Proving the ground-state spin of a seven-site cluster with 14 bonds as a site energy varies

The seven sites have one orbital each, and the 14 bonds are 1–2–…–7, 1–4, 1–7, 2–4, 2–7, 3–7, 4–6, 4–7 and 5–7. The Hamiltonian is H = −t Σ hᵢⱼ + U Σ nᵢ↑nᵢ↓, where hᵢⱼ = Σσ (c†ᵢσ cⱼσ + h.c.) hops along a bond. Here t = 1 and U = 12, so energies are in units of t.

Let H(λ) be this Hamiltonian with the energy of sites 5 and 6 lowered by λ. E(S) is the finite model's lowest energy with six electrons and total spin S. Which spin is lowest at each point of 1.5 ≤ λ ≤ 5?

Lower bounds are rounded down, intervals where the spin is proved are rounded inwards, and those that contain a crossing outwards. Percentages come from the printed intervals.

Values on a grid prove nothing in between, but each E is a minimum of functions linear in λ, and so is concave. It therefore lies above the chord through any two lower bounds, between their points, and below the straight line ⟨H(λ)⟩ of any one trial state, whose slope is that state's occupation of the shifted sites, with a minus sign. The lower bounds below come from verified Cholesky factorizations (the numbers of multiplets are 490 for S = 0 and 588 for S = 1; 0.4 s in all), and the lines from the lowest state at each point, rounded upwards.

λ | E(0) ≥ | line above E(0) | E(1) ≥ | line above E(1) | other spins ≥
1.5 | −7.4605 | −4.6543 − 1.8707λ | −7.3554 | −4.5607 − 1.863λ | −6.9606
3 | −10.3262 | −4.5083 − 1.9392λ | −10.3156 | −4.273 − 2.0141λ | −9.9328
3.2 | −10.7146 | −4.4921 − 1.9445λ | −10.7190 | −4.2556 − 2.0197λ | −10.3328
5 | −14.2716 | −3.819 − 2.0904λ | −14.4038 | −4.0146 − 2.0778λ | −13.9663

The lines above E(1) from λ = 3.2 and 5 meet at λ ≈ 4.14802, at a height of −12.6334. The nearest rival chord, under E(0), is at −12.5880 there and clears both ends too, so S = 1 on that whole interval. Between λ = 3 and 3.2, the chord under E(1) minus the line −4.5083 − 1.9392λ above E(0) goes from 0.0103 to −0.00526, which gives S = 0 from 3 up to 3.132. Between λ = 3.2 and 3, the chord under E(0) minus the line −4.2556 − 2.0197λ above E(1) goes from 0.00404 to −0.0115, which gives S = 1 from 3.2 down to 3.149. The points were chosen one at a time, each near the middle of a long stretch that was still open. Using every interval's chords and the lines from its two ends, they decide this much:

point added | proved | share of the range left open
1.5 and 5 | S = 0 on (1.5, 2.23); S = 1 on (4, 5) | 51%
3 | S = 0 on (1.5, 3.09); S = 1 on (3.27, 5) | 5.1%
3.2 | S = 0 on (1.5, 3.137); S = 1 on (3.149, 5) | 0.34%

The singlet and the triplet cross somewhere in 3.137 ≤ λ ≤ 3.149. At λ = 3.2 their lines' slopes are −1.9445 and −2.0197, so raising λ favours the triplet.